Ground-state bootstrap of a soft mode with two components

On the whole of ℝ², with ħ = 1, H = ½(p_x² + p_y²) + V and
  V = −(x² + y²) + 0.1(x² + y²)² − x²y² + 0.5(x² + y²)³ − 3(x³ − 3xy²) − 0.25x.
Bound the ground energy E₀ on both sides.

Bounds, including derived ones, are rounded outwards (lower ones down, upper ones up). Widths and growth factors come from the printed numbers, and keep two significant digits.

Expanded, V = 0.5x⁶ + 1.5x⁴y² + 1.5x²y⁴ + 0.5y⁶ + 0.1x⁴ − 0.8x²y² + 0.1y⁴ − 3x³ + 9xy² − x² − y² − 0.25x. The ground state is invariant under y → −y. The partial derivatives of V are
  V_x = 3x⁵ + 6x³y² + 3xy⁴ + 0.4x³ − 1.6xy² − 9x² + 9y² − 2x − 0.25
  V_y = 3x⁴y + 6x²y³ + 3y⁵ − 1.6x²y + 0.4y³ + 18xy − 2y
Stationarity, ⟨[H, O]⟩ = 0, gives
  O = xp_x: ⟨p_x²⟩ = 3⟨x⁶⟩ + 6⟨x⁴y²⟩ + 3⟨x²y⁴⟩ + 0.4⟨x⁴⟩ − 1.6⟨x²y²⟩ − 9⟨x³⟩ + 9⟨xy²⟩ − 2⟨x²⟩ − 0.25⟨x⟩
  O = yp_y: ⟨p_y²⟩ = 3⟨x⁴y²⟩ + 6⟨x²y⁴⟩ + 3⟨y⁶⟩ − 1.6⟨x²y²⟩ + 0.4⟨y⁴⟩ + 18⟨xy²⟩ − 2⟨y²⟩
  O = p_x: 3⟨x⁵⟩ + 6⟨x³y²⟩ + 3⟨xy⁴⟩ + 0.4⟨x³⟩ − 1.6⟨xy²⟩ − 9⟨x²⟩ + 9⟨y²⟩ − 2⟨x⟩ − 0.25 = 0
So E₀ = ⟨ε⟩, with ε = 2x⁶ + 6x⁴y² + 6x²y⁴ + 2y⁶ + 0.3x⁴ − 2.4x²y² + 0.3y⁴ − 7.5x³ + 22.5xy² − 2x² − 2y² − 0.375x.

Every state has ⟨O†O⟩ ≥ 0, and the ground state also has ⟨O†[H, O]⟩ ≥ 0, as O cannot lower its energy. For O = ∂_x + W, with a polynomial W, these are ⟨P⟩ ≥ 0 and ⟨N⟩ ≥ 0, where
  P = xV_x + W² − W_x, N = ½V_xx − 2WV_x + 0.5|∇W|², and likewise in the other variables.

From below:
  O = ∂_x + 0.1 + 0.2x − x² + y² + 0.7x³ + 0.7xy²: P₁ = 3.49x⁶ + 6.98x⁴y² + 3.49x²y⁴ − 1.4x⁵ + 1.4xy⁴ + 1.68x⁴ − 3.32x²y² + y⁴ − 9.26x³ + 9.54xy² − 4.26x² − 0.5y² + 1.79x − 0.19
  O = ∂_y + 0.1y + 1.9xy + 0.7x²y + 0.8y³: P₂ = 3.49x⁴y² + 7.12x²y⁴ + 3.64y⁶ + 2.66x³y² + 3.04xy⁴ + 2.15x²y² + 0.56y⁴ + 18.38xy² − 0.7x² − 4.39y² − 1.9x − 0.1
  ε − 0.5P₁ − 0.5P₂ = 0.255x⁶ + 0.765x⁴y² + 0.695x²y⁴ + 0.18y⁶ + 0.7x⁵ − 1.33x³y² − 2.22xy⁴ − 0.54x⁴ − 1.815x²y² − 0.48y⁴ − 2.87x³ + 8.54xy² + 0.48x² + 0.445y² − 0.32x + 0.145
This equals −3.7 + Σ vᵀGv, where the positive pivots of G's Gaussian elimination show that it is a sum of squares:
  v = (xy², x³, y², x², x, 1), G = [0.527, 0.0895, −0.646, −0.029, −0.865, 1.02; 0.0895, 0.255, −0.111, 0.35, −0.739, −0.358; −0.646, −0.111, 0.874, 0.0565, 1.11, −1.3575; −0.029, 0.35, 0.0565, 0.938, −1.077, −1.3; −0.865, −0.739, 1.11, −1.077, 3.08, −0.16; 1.02, −0.358, −1.3575, −1.3, −0.16, 3.845], pivots ≈ 0.53, 0.24, 0.082, 0.40, 0.0034, 0.062
  v = (y³, x²y, xy, y), G = [0.18, 0.084, −0.464, −0.677; 0.084, 0.586, −0.525, −0.854; −0.464, −0.525, 1.51, 2.14; −0.677, −0.854, 2.14, 3.16], pivots ≈ 0.18, 0.55, 0.14, 0.025
Hence E₀ ≥ −3.7.

From above:
  O = ∂_x + 3.6x: N₃ = −21.6x⁶ − 43.2x⁴y² − 21.6x²y⁴ + 4.62x⁴ + 20.52x²y² + 1.5y⁴ + 64.8x³ − 64.8xy² + 15x² − 0.8y² − 7.2x + 5.48
  O = ∂_y + 3.4y: N₄ = −20.4x⁴y² − 40.8x²y⁴ − 20.4y⁶ + 1.5x⁴ + 19.88x²y² + 4.78y⁴ − 122.4xy² − 0.8x² + 14.2y² + 9x + 4.78
  −ε − 0.12N₃ − 0.12N₄ + 0.01V_x = 0.592x⁶ + 1.632x⁴y² + 1.488x²y⁴ + 0.448y⁶ + 0.03x⁵ + 0.06x³y² + 0.03xy⁴ − 1.0344x⁴ − 2.448x²y² − 1.0536y⁴ − 0.272x³ − 0.052xy² + 0.206x² + 0.482y² + 0.139x − 1.2337
This equals −1.7 + Σ vᵀGv:
  v = (xy², x³, y², x², x, 1), G = [0.488, 0.446, 0.015, 0.02, −0.59, −0.01; 0.446, 0.592, 0.01, 0.015, −0.7, −0.04; 0.015, 0.01, 0.2264, 0.196, −0.016, −0.259; 0.02, 0.015, 0.196, 0.3656, −0.096, −0.35; −0.59, −0.7, −0.016, −0.096, 0.906, 0.0695; −0.01, −0.04, −0.259, −0.35, 0.0695, 0.4663], pivots ≈ 0.49, 0.18, 0.23, 0.20, 0.025, 0.069
  v = (y³, x²y, y), G = [0.448, 0.5, −0.64; 0.5, 0.74, −0.83; −0.64, −0.83, 1], pivots ≈ 0.45, 0.18, 0.012
Hence E₀ ≤ 1.7.

Give weight 1 to x and y and weight 3 to each momentum. Both conditions, for all O up to a total weight, and stationarity, for products of two such O, form a semidefinite program in the moments. Its least and greatest ⟨H⟩ bound E₀, and its duals are checked exactly. The width between the bounds is relative to the zero-point energy, E₀ − min V ≈ 6.06.

constraints | free moments | lower | upper | width | seconds
⟨V⟩ with position moments only | 15 | −6.9808 | none | — | 0.01
weight 3, without ⟨O†[H, O]⟩ ≥ 0 | 14 | −3.48 | none | — | 0.02
weight 3 (12 operators) | 19 | −3.48 | 1.33 | 0.79 | 0.04
weight 4 (21 operators) | 34 | −1.34 | 0.25 | 0.26 | 0.1
weight 5 (33 operators) | 52 | −1.04 | −0.25 | 0.13 | 0.2
weight 6 (51 operators) | 70 | −0.9254 | −0.66 | 0.044 | 1
weight 7 (75 operators) | 97 | −0.91928 | −0.835 | 0.014 | 3
weight 8 (105 operators) | 130 | −0.9189571 | −0.898 | 0.0035 | 13
weight 9 (145 operators) | 161 | −0.91895054 | −0.918935 | 2.6×10⁻⁶ | 36
weight 10 (195 operators) | 205 | −0.91895042 | −0.91895038 | 6.6×10⁻⁹ | 110

Trial states give E₀ ≤ −0.76 (Hartree product) and E₀ ≤ −0.9189487 (44 oscillator states a variable). The bootstrap's upper bound passes the first at weight 7.

With constraints left out at weight 7, each bound's distance from the opposite end of the best interval, [−0.91895042, −0.91895038], grows by the factor in brackets:

restriction | lower | upper
no product of two momenta | −0.9216 (×8.0) | −0.66 (×3.1)
no O above weight 3 mixes variables | −1.08 (×490) | −0.05 (×10)
⟨O†[H, O]⟩ ≥ 0 only to weight 6, stationarity kept | −0.91970 (×2.3) | −0.79 (×1.5)
⟨O†O⟩ only to weight 6 | −0.9207 (×5.3) | −0.79 (×1.5)
no O of weight 7 acts on y | −0.9236 (×14) | −0.71 (×2.5)

The same constraints bound other means. The further columns are uncertified.

mean of | certified at weight 7 | a loose optimum at weight 3, without ⟨O†[H, O]⟩ ≥ 0 | Hartree product state
x | [−0.41, 0.28] | −0.032 | −0.66
x² | [0.61, 1.00] | 1.05 | 0.52
y² | [0.64, 1.09] | 1.05 | 1.27
x²y² | [0.37, 0.59] | 0.61 | 0.67
x⁴ | [0.70, 1.69] | 1.61 | 0.43
p_x² | [2.12, 2.49] | 1.72 | 2.81

O = y − 0.36xy − 0.18x²y − 0.19y³ has zero mean, ⟨O[H, O]⟩ ≤ 0.1812 and ⟨O²⟩ ≥ 0.4357, so E₁ − E₀ ≤ 0.416 (diagonalization gives 0.188). The variance of x is at least 0.441, so the dipole sum rule makes its polarizability at least 4 × 0.441² ≥ 0.777. The harmonic approximation min V + ½Σω, with min V ≈ −6.981 and ω ≈ 6.61, 7.14, gives −0.106, which is provably too high.